The least kinetic energy at given moments

(a) A state of a particle on the line has ⟨y⟩ = 27/10, ⟨y²⟩ = 35/4, ⟨y³⟩ = 33 and ⟨y⁴⟩ = 567/4, where y = e^(−x). Bound the least possible value T of ‖∇ψ‖² for such a state, with ‖ψ‖ = 1.
(b) As in (a), with ⟨y⟩ = 82/29, ⟨y²⟩ = 275/29, ⟨y³⟩ = 1065/29 and ⟨y⁴⟩ = 9345/58.

Bounds are rounded outwards (lower ones down, upper ones up). Gaps and percentages come from the rounded numbers as printed.

(a) Every real W(x) gives T ≥ ⟨W′ − W²⟩. For W = ΣaᵢWᵢ that is a·b − a·Ma, with bᵢ = ⟨Wᵢ′⟩ and Mᵢⱼ = ⟨WᵢWⱼ⟩, and it is largest at Ma = b/2.

Take W₁ = 1:
  b₁ = 0
  M₁₁ = 1
That gains nothing.

Add W₂ = y:
  b₂ = ⟨−y⟩ = −27/10
  M₁₂ = ⟨y⟩ = 27/10
  M₂₂ = ⟨y²⟩ = 35/4
The best field is W = 729/292 − 135y/146, so T ≥ (−(135/146)·(−27/10))/2 = 729/584 > 1.24828.

Add W₃ = y²:
  b₃ = ⟨−2y²⟩ = −35/2
  M₁₃ = ⟨y²⟩ = 35/4
  M₂₃ = ⟨y³⟩ = 33
  M₃₃ = ⟨y⁴⟩ = 567/4
The best field is W = −190y²/11653 − 9555y/11653 + 27461/11653, so T ≥ (−(9555/11653)·(−27/10) − (190/11653)·(−35/2))/2 = 58247/46612 > 1.24961.

The given moments are those of ψ = (1 + y)φ with φ = y² e^(−y), as follows from ⟨yⁿ⁺¹⟩/⟨yⁿ⟩ = (n + 4)/2 under φ². In those averages
  norm = ⟨y² + 2y + 1⟩ = 5 + 4 + 1 = 10
  kinetic = ⟨y⁴ − 4y³ + 8y + 4⟩ = 105/2 − 60 + 16 + 4 = 25/2
so T ≤ (25/2)/10 = 5/4 = 1.25.

So 1.24961 ≤ T ≤ 1.25000, a gap of 0.031% of the upper bound. The successive lower bounds 1.24828 and 1.24961 reach 99.86% and 99.969% of it.

(b) Take W₁ = 1:
  b₁ = 0
  M₁₁ = 1
That gains nothing.

Add W₂ = y:
  b₂ = ⟨−y⟩ = −82/29
  M₁₂ = ⟨y⟩ = 82/29
  M₂₂ = ⟨y²⟩ = 275/29
The best field is W = 3362/1251 − 1189y/1251, so T ≥ (−(1189/1251)·(−82/29))/2 = 1681/1251 > 1.34372.

Add W₃ = y²:
  b₃ = ⟨−2y²⟩ = −550/29
  M₁₃ = ⟨y²⟩ = 275/29
  M₂₃ = ⟨y³⟩ = 1065/29
  M₃₃ = ⟨y⁴⟩ = 9345/58
The best field is W = −916y²/74959 − 65141y/74959 + 192878/74959, so T ≥ (−(65141/74959)·(−82/29) − (916/74959)·(−550/29))/2 > 1.34449.

The given moments are those of ψ = (1 + 2y)φ with φ = y² e^(−y), as follows from ⟨yⁿ⁺¹⟩/⟨yⁿ⟩ = (n + 4)/2 under φ². In those averages
  norm = ⟨4y² + 4y + 1⟩ = 20 + 8 + 1 = 29
  kinetic = ⟨4y⁴ − 20y³ + 17y² + 20y + 4⟩ = 210 − 300 + 85 + 40 + 4 = 39
so T ≤ 39/29 < 1.34483.

So 1.34449 ≤ T ≤ 1.34483, a gap of 0.025% of the upper bound. The successive lower bounds 1.34372 and 1.34449 reach 99.917% and 99.975% of it.